Handy–Bessis bounds for a superconducting island with Josephson energy 15 sin 2φ − cos 3φ

A superconducting island has H = 4n² + V in units of its charging energy e²/2C, with V = 15 sin 2φ − cos 3φ. The phase φ has period 2π, and n = −i d/dφ counts Cooper pairs, with no cut-off. V has a local minimum of −15.7 at φ ≈ 2.32; a local minimum of −14.3 at φ ≈ −0.746; a local maximum of 14.3 at φ ≈ −2.40; a local maximum of 15.7 at φ ≈ 0.817. Bound the lowest level, E₀.

Bounds, including derived ones, are rounded outwards (lower ones down, upper ones up). Widths come from the printed numbers.

The lowest state has no node, so cₜ = ∫ψ cos tφ dφ and sₜ = ∫ψ sin tφ dφ are the moments of a positive measure. For a test function h, (H − E)h = R with
  R = −4h″ + (15 sin 2φ − cos 3φ − E)h.
At E = E₀, ∫Rψ dφ = 0. Taking h = cos tφ and sin tφ gives
  −0.5cₜ₊₃ + [4t² − E]cₜ − 0.5cₜ₋₃ + 7.5sₜ₊₂ − 7.5sₜ₋₂ = 0
  −7.5cₜ₊₂ + 7.5cₜ₋₂ − 0.5sₜ₊₃ + [4t² − E]sₜ − 0.5sₜ₋₃ = 0
With c₀ = 1, in terms of E, c₁, s₁, c₂, s₂ and s₃,
  c₃ = −E + 15s₂
  s₄ = 15E + 15c₁ + 8s₁ − 2Es₁ − 224s₂
  c₄ = 8c₁ − 2Ec₁ + 15s₁ − c₂ + 15s₃
  s₅ = 15 − 120c₁ + 30Ec₁ − 224s₁ + 15c₂ + 32s₂ − 2Es₂ − 225s₃
  c₅ = 225E + 224c₁ + 120s₁ − 30Es₁ + 32c₂ − 2Ec₂ − 3360s₂

Their Toeplitz matrix must be positive. Where that fails, some h has R > 0, which the integral above forbids at E₀. At E = −10,
  h = 170 − 100 sin 2φ + cos 3φ
  h″ = 400 sin 2φ − 9 cos 3φ
  R = 949.5 − 57.5 sin φ − 50 sin 2φ − 124 cos 3φ + 750 cos 4φ + 57.5 sin 5φ − 0.5 cos 6φ
R is positive, with minimum 71 at φ ≈ 2.32. As h > 0 too, the local energy E + R/h exceeds E, and E₀ > −10 (Barta).
The table has the best bounds found as more moments are used, each with an exactly checked h. Diagonalization guides the search for E. The interval's width is relative to the first excitation energy, E₁ − E₀ ≈ 0.760.

moments up to | matrix size | E₀ | width | seconds
harmonic 4 | 5 | [−15.15, 14.98] | 40 | 0.03
harmonic 6 | 7 | [−9.02, −0.01] | 12 | 0.03
harmonic 8 | 9 | [−5.98, −5.10] | 1.2 | 0.05
harmonic 10 | 11 | [−5.590, −5.543] | 0.062 | 0.08
harmonic 12 | 13 | [−5.5672, −5.5655] | 0.0022 | 0.1
harmonic 14 | 15 | [−5.566348, −5.566310] | 5.0×10⁻⁵ | 0.2
harmonic 16 | 17 | [−5.56632926, −5.56632855] | 9.3×10⁻⁷ | 0.2

E₀ is concave in the coefficient of sin 2φ in V, with slope ⟨sin 2φ⟩. The same method gives E₀ ≥ −5.32285948 at 14.6 and E₀ ≥ −5.81262572 at 15.4. The chords to E₀ ≤ −5.56632855 at 15 put ⟨sin 2φ⟩ in [−0.6158, −0.6086], and diagonalization gives −0.6123.

Let E* be the lowest level for V = 15 sin 2φ − 0.5 cos 3φ. With test functions h,
  R = −4h″ + (15 sin 2φ − 0.5 cos 3φ − E)h
  −0.25cₜ₊₃ + [4t² − E]cₜ − 0.25cₜ₋₃ + 7.5sₜ₊₂ − 7.5sₜ₋₂ = 0
  −7.5cₜ₊₂ + 7.5cₜ₋₂ − 0.25sₜ₊₃ + [4t² − E]sₜ − 0.25sₜ₋₃ = 0
  c₃ = −2E + 30s₂
  s₄ = 60E + 30c₁ + 16s₁ − 4Es₁ − 899s₂
  c₄ = 16c₁ − 4Ec₁ + 30s₁ − c₂ + 30s₃
At E = −10,
  h = 700 − 400 sin 2φ + cos 3φ
  h″ = 1600 sin 2φ − 9 cos 3φ
  R = 3999.75 − 107.5 sin φ + 100 sin 2φ − 304 cos 3φ + 3000 cos 4φ + 107.5 sin 5φ − 0.25 cos 6φ
R is positive, with minimum 520 at φ ≈ 2.34. Also h > 0, so E* > −10.
Moments up to harmonic 16 put E* in [−5.48329323, −5.48329287], and E* − E₀ in [0.08303532, 0.08303639].